Casimir inequalities for a spin-½ Heisenberg strip with four sites, one pentagon and one pendant spin per cell

Each cell n ∈ ℤ has spins aₙ, bₙ, cₙ and dₙ of length ½ (ħ = 1), and

H = Σₙ [aₙ·bₙ + aₙ·cₙ + cₙ·aₙ₊₁ + bₙ·bₙ₊₁ + cₙ·dₙ].

Bound the ground-state energy per cell, e, in exact rationals by adding angular momenta.

Bounds and percentage ranges are rounded outwards (lower ends down, upper ends up). The gap and percentages come from the printed bounds.

Averaged over n, let x = ⟨aₙ·bₙ⟩, y = ⟨aₙ·cₙ + cₙ·aₙ₊₁⟩/2, z = ⟨bₙ·bₙ₊₁⟩ and u = ⟨cₙ·dₙ⟩, so that e = x + 2y + z + u. A block here is two groups of spins, with one coupling inside each and one between them. The pairs in a group of total length A add up to [A(A + 1) − Σs(s + 1)]/2, and groups of lengths A ≥ B have a scalar product in [−B(A + 1), AB]. A block's lowest level, averaged over its images under the lattice's symmetries, is a linear inequality on the means, and a linear program combines these.

Single bonds give x ≥ −3/4, y ≥ −3/4, z ≥ −3/4 and u ≥ −3/4, so e ≥ −3/4 − 3/2 − 3/4 − 3/4 = −15/4 = −3.75.

Blocks of three spins:
- a₁·(b₁ + c₁) ≥ −½×(1 + 1), so x + y ≥ −1 (the last optimum had −3/2).
- c₁·(d₁ + a₂) ≥ −½×(1 + 1), so y + u ≥ −1 (was −3/2).
- b₂·(b₁ + b₃) ≥ −½×(1 + 1), so z ≥ −1/2 (was −3/4).
Then e = (x + y) + (y + u) + z ≥ −1 − 1 − 1/2 = −5/2 = −2.5. An optimal point is x = −1/2, y = −1/2, z = −1/2, u = −1/2.

Blocks of four spins:
- a₂·(c₁ + b₂ + c₂) ≥ −½×(3/2 + 1), so x + 2y ≥ −5/4 (was −3/2).
- b₂·(b₁ + a₂ + b₃) ≥ −½×(3/2 + 1), so x + 2z ≥ −5/4 (was −3/2).
Then e = (1/2)(x + 2y) + (1/2)(x + 2z) + (y + u) ≥ −5/8 − 5/8 − 1 = −9/4 = −2.25. An optimal point is x = −3/4, y = −1/4, z = −1/4, u = −3/4. Such blocks of five or six gain nothing in x, y, z and u alone.

Bring in the uncoupled p = ⟨aₙ·dₙ + dₙ·aₙ₊₁⟩/2, q = ⟨aₙ·bₙ₊₁ + bₙ·aₙ₊₁⟩/2 and r = ⟨aₙ·aₙ₊₁⟩, which must cancel in the end:
- (b₁ + a₂ + b₂)² ≥ 3/4 (spin ½ or more) puts its three pairs' sum at or above (3/4 − 3×3/4)/2, so x + z + q ≥ −3/4.
- With a₁ + b₁ of length 0 or 1, −2 a₂·(a₁ + b₁) + a₁·b₁ is at least 0 − 3/4 = −3/4 or −1 + 1/4 = −3/4, so x − 2q − 2r ≥ −3/4.
- With a₁ + d₁ + a₂ of length ½ or 3/2, 3 c₁·(a₁ + d₁ + a₂) + a₁·d₁ + a₁·a₂ + d₁·a₂ is at least −9/4 − 3/4 = −3 or −15/4 + 3/4 = −3, so 6y + 3u + 2p + r ≥ −3.
- With a₁ + a₂ of length 0 or 1, −2 d₁·(a₁ + a₂) + a₁·a₂ is at least 0 − 3/4 = −3/4 or −1 + 1/4 = −3/4, so −4p + r ≥ −3/4.
Then e = (1/4)(x + 2z) + (1/2)(x + z + q) + (1/4)(x − 2q − 2r) + (1/3)(6y + 3u + 2p + r) + (1/6)(−4p + r) ≥ −5/16 − 3/8 − 3/16 − 1 − 1/8 = −2. An optimal point is x = −3/4, y = −1/8, z = −1/4, u = −3/4, p = 1/8, q = 1/4, r = −1/4.

All two-group blocks of up to six among nine consecutive spins (ordered a₁, b₁, c₁, d₁, a₂, …), with 22 unknowns, give e ≥ −1.9782 from 11 inequalities, a separate certificate that is not printed. The uncoupled p, q and r were picked with hindsight, by trying subsets of the means in this program's certificate.

From above, take products of blocks in which two groups at full length are coupled to their least total spin. The projection theorem gives the moments, and a bond between blocks has their product. Periods of 1 and 2 cells were searched.
- Single spins, repeated every two cells: point a₁, d₁, a₂, b₂, d₂ up and b₁, c₁, c₂ down. Then x = (−1/4 + 1/4)/2 = 0, y = −1/4, z = −1/4 and u = −1/4, so e ≤ −1.
- Pairs, repeated every cell: couple a₁ with b₁ to a singlet, so that ⟨a₁·b₁⟩ = −3/4; likewise c₁ with d₁. Then x = −3/4, y = 0, z = 0 and u = −3/4, so e ≤ −3/2 = −1.5.
- Up to five spins: nothing lower was found.

Numerically, locally translation-invariant density matrices on 11 spins certify e ≥ −1.815 (0.8 s for the best cluster tried), and a matrix-product state of bond dimension 32 certifies e ≤ −1.765 (1 s). The gap between the rational bounds −1.9782 (from all two-group blocks) and −3/2 is 0.478, about 27% of |e| ≈ 1.765. By the numerical bounds, the rational lower bound's own error is 34 to 45% of that gap.

The matrix-product state has x = −0.459, y = −0.217, z = −0.258, u = −0.614, p = 0.151, q = 0.098 and r = −0.034 (uncertified). Its excess over −2 is the sum of each inequality's slack times its multiplier:

inequality | slack | multiplier | product
x + 2z ≥ −5/4 | 0.275 | 1/4 | 0.069
x + z + q ≥ −3/4 | 0.131 | 1/2 | 0.066
x − 2q − 2r ≥ −3/4 | 0.163 | 1/4 | 0.041
6y + 3u + 2p + r ≥ −3 | 0.124 | 1/3 | 0.041
−4p + r ≥ −3/4 | 0.112 | 1/6 | 0.019

These products, from the rounded means, add up to 0.236.

With coupling J on the u bonds, e = x + 2y + z + Ju. Keep to coupled pairs. Other blocks then matter too:
- c₁·(a₁ + d₁ + a₂) ≥ −½×(3/2 + 1), so 2y + u ≥ −5/4.

J | optimal x, y, z, u | e ≥
0 to 1/2 | −1/4, −1/2, −1/2, −1/4 | −7/4 − (1/4)J
1/2 to 4 | −3/4, −1/4, −1/4, −3/4 | −3/2 − (3/4)J